Casimir inequalities for a spin-1 Heisenberg strip with three sites, two triangles and two pentagons per cell

Each cell n ∈ ℤ has spins aₙ, bₙ and cₙ of length 1 (ħ = 1), and

H = Σₙ [aₙ·bₙ + cₙ·bₙ₊₁ + aₙ·cₙ + aₙ·bₙ₊₁ + bₙ·cₙ + cₙ·aₙ₊₂].

Bound the ground-state energy per cell, e, in exact rationals by adding angular momenta.

Bounds and percentage ranges are rounded outwards (lower ends down, upper ends up), but a fraction's decimal after ≈ is rounded to the nearest. The gap and percentages come from the printed bounds.

Averaged over n, let x = ⟨aₙ·bₙ + cₙ·bₙ₊₁⟩/2, y = ⟨aₙ·cₙ⟩, z = ⟨aₙ·bₙ₊₁ + bₙ·cₙ⟩/2 and u = ⟨cₙ·aₙ₊₂⟩, so that e = 2x + y + 2z + u. A block here is two groups of spins, with one coupling inside each and one between them. The pairs in a group of total length A add up to [A(A + 1) − Σs(s + 1)]/2, and groups of lengths A ≥ B have a scalar product in [−B(A + 1), AB]. A block's lowest level, averaged over its images under the lattice's symmetries, is a linear inequality on the means, and a linear program combines these.

Single bonds give x ≥ −2, y ≥ −2, z ≥ −2 and u ≥ −2, so e ≥ −4 − 2 − 4 − 2 = −12.

Blocks of three spins:
- With a₁ + c₁ of length 0, 1 or 2, 2 b₁·(a₁ + c₁) + a₁·c₁ is at least 0 − 2 = −2, −4 − 1 = −5 or −6 + 1 = −5, so 2x + y + 2z ≥ −5 (the last optimum had −10).
Then e = (2x + y + 2z) + u ≥ −5 − 2 = −7. An optimal point is x = −1, y = −1, z = −1, u = −2.

Blocks of up to four spins:
- With a₁ + c₁ of length 0, 1 or 2, 2 (a₁ + c₁)·(b₁ + b₂) + 3 a₁·c₁ is at least 0 − 6 = −6, −6 − 3 = −9 or −12 + 3 = −9, so 4x + 3y + 4z ≥ −9 (was −11).
- c₁·(b₁ + b₂ + a₃) ≥ −1×(3 + 1), so x + z + u ≥ −4.
- c₁·(b₂ + a₃) ≥ −1×(2 + 1), so x + u ≥ −3.
- c₁·(b₁ + a₃) ≥ −1×(2 + 1), so z + u ≥ −3.
Then e = (1/3)(4x + 3y + 4z) + (1/3)(x + z + u) + (1/3)(x + u) + (1/3)(z + u) ≥ −3 − 4/3 − 1 − 1 = −19/3 ≈ −6.3333. An optimal point is x = −1, y = −1/3, z = −1, u = −2. Such blocks of five or six gain nothing in x, y, z and u alone.

Bring in the uncoupled p = ⟨bₙ·aₙ₊₁ + cₙ·bₙ₊₂⟩/2 and q = ⟨bₙ·bₙ₊₁⟩, which must cancel in the end:
- With a₁ + c₁ and b₁ + b₂ of lengths (0, 0), (0, 1), (0, 2), (1, 0), (1, 1), (1, 2), (2, 0), (2, 1) or (2, 2), 2 (a₁ + c₁)·(b₁ + b₂) + 3 a₁·c₁ + b₁·b₂ is at least −8, −7, −5, −5, −8, −8, 1, −4 or −8, so 4x + 3y + 4z + q ≥ −8.
- With c₁ + a₃ of length 0, 1 or 2, (c₁ + a₃)·(b₂ + b₃) + 3 c₁·a₃ is at least 0 − 6 = −6, −3 − 3 = −6 or −6 + 3 = −3, so 2x + 3u + 2p ≥ −6.
- With a₂ + b₂ of length 0, 1 or 2, −b₁·(a₂ + b₂) + a₂·b₂ is at least 0 − 2 = −2, −1 − 1 = −2 or −2 + 1 = −1, so x − p − q ≥ −2.
- b₂·(a₁ + c₂) ≥ −1×(2 + 1), so z ≥ −3/2.
Then e = (1/3)(4x + 3y + 4z + q) + (1/6)(2x + 3u + 2p) + (1/3)(x − p − q) + (1/6)z + (1/2)(z + u) ≥ −8/3 − 1 − 2/3 − 1/4 − 3/2 = −73/12 ≈ −6.0833. An optimal point is x = −1, y = 5/12, z = −3/2, u = −3/2, p = 1/4, q = 3/4.

Bring in the uncoupled r = ⟨bₙ·aₙ₊₂ + cₙ·bₙ₊₃⟩/2 and t = ⟨aₙ·aₙ₊₂ + cₙ·cₙ₊₂⟩/2, which must cancel in the end:
- With a₁ + b₁ + b₂ + a₃ of length 0, 1, 2, 3 or 4, 3 c₁·(a₁ + b₁ + b₂ + a₃) + a₁·b₁ + a₁·b₂ + a₁·a₃ + b₁·b₂ + b₁·a₃ + b₂·a₃ is at least −4, −9, −10, −10 or −9, so 4x + 3y + 4z + 3u + p + q + r + t ≥ −10.
- With a₁ + b₁ of length 0, 1 or 2, −a₃·(a₁ + b₁) + a₁·b₁ is at least 0 − 2 = −2, −1 − 1 = −2 or −2 + 1 = −1, so x − r − t ≥ −2.
Then e = (1/3)(4x + 3y + 4z + 3u + p + q + r + t) + (1/3)(x − p − q) + (1/3)(x − r − t) + (2/3)z ≥ −10/3 − 2/3 − 2/3 − 1 = −17/3 ≈ −5.6667. An optimal point is x = −1, y = 7/18, z = −3/2, u = −19/18, p = 1/6, q = 5/6, r = 3/4, t = 1/4.

All two-group blocks of up to six among nine consecutive spins (ordered a₁, b₁, c₁, a₂, …), with 17 unknowns, give e ≥ −5.4149 from 16 inequalities, a separate certificate that is not printed. The uncoupled p, q, r and t were picked with hindsight, by trying subsets of the means in this program's certificate.

From above, take products of blocks in which two groups at full length are coupled to their least total spin. The projection theorem gives the moments, and a bond between blocks has their product. Periods of 1, 2 and 3 cells were searched.
- Single spins, repeated every cell: point a₁, c₁ up and b₁ down. Then x = −1, y = 1, z = −1 and u = 1, so e ≤ −2.
- Pairs, repeated every two cells: couple a₂ with b₂ to a singlet, so that ⟨a₂·b₂⟩ = −2; likewise c₂ with b₃; point a₁ up and c₁ down. Then x = (2×0 − 2×2)/4 = −1, y = (−1 + 0)/2 = −1/2, z = 0 and u = (−1 + 0)/2 = −1/2, so e ≤ −3.
- Up to four spins, repeated every two cells: couple a₂ + c₂ (spin 2) with b₂ + b₃ (spin 2) to a singlet, so that, for example, ⟨a₂·b₂⟩ = −3/2; point a₁ up and c₁ down. Then x = (2×0 − 2×3/2)/4 = −3/4, y = (−1 + 1)/2 = 0, z = (2×0 − 2×3/2)/4 = −3/4 and u = (−1 + 0)/2 = −1/2, so e ≤ −7/2 = −3.5.

Numerically, locally translation-invariant density matrices on 7 spins certify e ≥ −5.222 (0.7 s for the best cluster tried), and a matrix-product state of bond dimension 32 certifies e ≤ −4.731 (2 s). The gap between the rational bounds −5.4149 (from all two-group blocks) and −7/2 is 1.91, about 40% of |e| ≈ 4.731. By the numerical bounds, the rational lower bound's own error is 10 to 36% of that gap.

The matrix-product state has x = −0.636, y = 0.158, z = −1.153, u = −1.310, p = 0.213, q = 0.600, r = 0.615 and t = 0.058 (uncertified). Its excess over −17/3, which includes its own error, is the sum of each inequality's slack times its multiplier:

inequality | slack | multiplier | product
4x + 3y + 4z + 3u + p + q + r + t ≥ −10 | 0.874 | 1/3 | 0.291
x − p − q ≥ −2 | 0.551 | 1/3 | 0.184
x − r − t ≥ −2 | 0.691 | 1/3 | 0.230
z ≥ −3/2 | 0.347 | 2/3 | 0.231

These products, from the rounded means, add up to 0.936.

With coupling J on the u bonds, e = 2x + y + 2z + Ju. Keep to coupled pairs. Other blocks then matter too:
- b₂·(a₁ + c₁ + a₂ + c₂) ≥ −1×(4 + 1), so x + z ≥ −5/2.

J | optimal x, y, z, u | e ≥
0 to 2/3 | −1, 1/3, −3/2, −3/2 | −14/3 − (3/2)J
2/3 to 4 | −1, −1/3, −1, −2 | −13/3 − 2J